Beyond T2 with three-electron density matrices: acetyl fluoride (C₂H₃FO), (8e, 7o)

The model geometry is Cs, with these bond lengths in Å: C1–C2 1.48; C2–F 1.37; C2–O 1.18; C1–H1, C1–H2 1.09; C1–H3 1.09. Angles: F–C2–C1 110°, O–C2–C1 131°, H3–C1–C2 110°, H1–C1–C2 109°. Dihedrals: H1–C1–C2–F 59°, H3–C1–C2–F 180°, O–C2–C1–H3 0°. H is the Coulomb Hamiltonian of 8 electrons in the 7 natural orbitals of a ¹A′ CASSCF/cc-pVDZ solution, with 12 inner orbitals (11 a′, 1 a″) kept full. This finite model is defined by its integrals in double precision, and its lower bounds say nothing about the continuum.

Orbitals (Cs labels; main atomic weights):
1 (a″): F 2p
2 (a′): σ(C2–O); O 2p 57%, C2 2p 18%
3 (a′): σ(C2–F); F 2p 66%, C2 2p 22%
4 (a″): π(C2–O); O 2p 67%, C2 2p 30%
5 (a″): π*(C2–O); C2 2p 59%, O 2p 31%
6 (a′): σ*(C2–F, C2–O); C2 2s 33%, C2 2p 24%, F 2p 17%
7 (a′): σ*(C2–O); C2 2p 43%, O 2p 18%, non-valence 16%

The determinant Φ with occupations |2222000⟩ lies at −251.8120 hartree. E is H's lowest singlet eigenvalue, in millihartree (mEh) from there, and −E will be called the correlation energy. How much of the gap that the two-electron conditions leave do the four three-electron conditions close, and which of them matter?

Energy bounds are rounded outwards (lower ones down, upper ones up). The gaps and percentages that follow come from the printed numbers.

⟨H⟩ is linear in the one- and two-electron density matrices (the moments), so its minimum under conditions that every state obeys is a lower bound, here certified in interval arithmetic. The minimizing moments are called the optimum. With annihilators a, occupations n = a†a and their total N, ⟨B†B⟩ ≥ 0 for any linear combination B of monomials aa (D), a†a† (Q) or a†a (G). For aaa (T1) or a†aa (T2), the three-electron terms cancel in ⟨B†B + BB†⟩ ≥ 0. The moments are spin-invariant, and obey the sum rules ⟨X(N − 8)⟩ = ⟨XS_z⟩ = 0 for X = 1 or a†a.

Full CI (254 ¹A′ functions) gives a state Ψ with the leading weights |2222000⟩ 0.951, |2220200⟩ 0.020, |2202020⟩ 0.0059, |2121101⟩ 0.0055, |2121110⟩ 0.0032, |1212110⟩ 0.0032. Ψ proves E ≤ −99.7930 and is numerically exact, so a lower bound's gap to that is its own slack. With two-electron moments alone:
conditions | E ≥ | gap | gap over −E | seconds
DQG | −104.05 | 4.257 | 4.3% | 0.1
DQG+T1 | −101.339 | 1.546 | 1.5% | 0.3
DQG+T1+T2 | −99.9903 | 0.1973 | 0.20% | 1.9

T1 and T2 each ask only that a sum of two squares be positive. With three-electron moments as further unknowns, each square can be held positive alone: ⟨B†B⟩ ≥ 0 for B of type aaa (D3) and a†a†a† (Q3), which add up to T1, and a†aa (E3) and a†a†a (F3), which add up to T2. The sum rules, now also with X = a†a†aa, tie the 56 electron triples to the 28 pairs. The unknowns grow from 353 to 3,871, and the new conditions are matrices of these sizes, by spatial symmetry.
operators | a′ | a″
D3, Q3, spin 1/2 | 56 | 56
D3, Q3, spin 3/2 | 16 | 19
E3, F3, spin 1/2 | 172 | 171
E3, F3, spin 3/2 | 72 | 75

Each line below adds some of them to DQG+T1+T2. An eigenvalue is the least value of a condition's mean square over B with coefficients of norm 1, and the last column has those below −10⁻⁵ of the conditions left out, at the optimum found. That optimum is uncertified. Its three-electron moments do not enter ⟨H⟩ and need not be unique, so one violated inequality can sometimes be mended at no cost, even where the whole condition cannot.
added | E ≥ | gap over −E | share of the DQG+T1+T2 gap closed | seconds | eigenvalues
D3 and Q3 | −99.9903 | 0.20% | 0% | 41 | E3 −0.0035, F3 −0.0040
E3 | −99.8450 | 0.052% | 74% | 41 | Q3 −0.00027, F3 −0.00035
F3 | −99.8071 | 0.014% | 93% | 44 | D3 −0.00008, E3 −0.00013
E3 and F3 | −99.7968 | 0.0038% | 98% | 51 | –
all four | −99.7965 | 0.0035% | 98% | 53 | –

With D3 and Q3, the optimum violates F3, for example on orbitals 1 [F 2p], 2 [σ(C2–O)], 4 [π(C2–O)], 5 [π*(C2–O)] and 6 [σ*(C2–F, C2–O)]. Take B₁ = a†₅↑a†₆↑a₄↓, B₂ = a†₄↑a†₆↑a₅↓ and B₃ = a†₁↑a†₂↑a₅↓.
rounded mean of | Ψ | optimum
B₁†B₁ = n₄↓(1−n₅↑)(1−n₆↑) = n₄↓ − n₄↓n₅↑ − n₄↓n₆↑ + n₄↓n₅↑n₆↑ | 0.95631 | 0.95645
B₂†B₂ = (1−n₄↑)n₅↓(1−n₆↑) | 0.02019 | 0.02022
B₃†B₃ = (1−n₁↑)(1−n₂↑)n₅↓ | 0.00001 | 0.00003
B₁†B₂ = −(1−n₆↑)a†₄↑a†₄↓a₅↓a₅↑ | 0.13767 | 0.13777
B₁†B₃ = a†₄↓a₆↑a₅↑a†₁↑a†₂↑a₅↓ = −a†₁↑a†₂↑a†₄↓a₆↑a₅↓a₅↑ | 0.00132 | 0.00354
B₂†B₃ = n₅↓a†₁↑a†₂↑a₆↑a₄↑ | 0.00019 | 0.00024
For B = B₁ − 6B₂ − 12B₃, the last column gives ⟨B†B⟩ = 0.95645 + 36×0.02022 + 144×0.00003 − 12×0.13777 − 24×0.00354 + 144×0.00024 = −0.01495, against 0.02823 in Ψ. T2 lets this pass, because the optimum's ⟨BB†⟩ is about 139, which makes up for it. Imposing this 3×3 block alone gains next to nothing.

With E3, the optimum violates F3, for example on orbitals 1 [F 2p], 2 [σ(C2–O)] and 4 [π(C2–O)]. For B = a†₁↑a†₄↑a₂↓, B†B = (1−n₁↑)n₂↓(1−n₄↑) = n₂↓ − n₁↑n₂↓ − n₂↓n₄↑ + n₁↑n₂↓n₄↑ has the mean 0.000006 in Ψ, but −0.000019 in that optimum. T2 lets this pass, because the optimum's ⟨BB†⟩ is about 0.0054, which makes up for it. Imposing this inequality alone gains next to nothing.

The optima can be compared with Ψ. In this selection, n with no arrow counts both spins, and S is an orbital's spin.
rounded mean of | Ψ | all four | DQG+T1+T2 | DQG
n₁ | 1.995 | 1.995 | 1.995 | 1.993
n₂ | 1.982 | 1.982 | 1.982 | 1.980
n₃ | 1.975 | 1.975 | 1.975 | 1.974
n₄ | 1.949 | 1.949 | 1.949 | 1.944
n₅ | 0.056 | 0.056 | 0.056 | 0.062
n₆ | 0.027 | 0.027 | 0.027 | 0.029
n₇ | 0.016 | 0.016 | 0.017 | 0.018
a†₅↑a†₅↓a₄↓a₄↑ | −0.139 | −0.139 | −0.139 | −0.144
a†₆↑a†₆↓a₃↓a₃↑ | −0.077 | −0.077 | −0.078 | −0.078
a†₇↑a†₇↓a₂↓a₂↑ | −0.037 | −0.037 | −0.038 | −0.044
S₄·S₅ | −0.007 | −0.007 | −0.006 | −0.006

So −99.7965 ≤ E ≤ −99.7930. The three-electron conditions divide the gap by about 0.1973/0.0035 = 56, for 28 times the run time.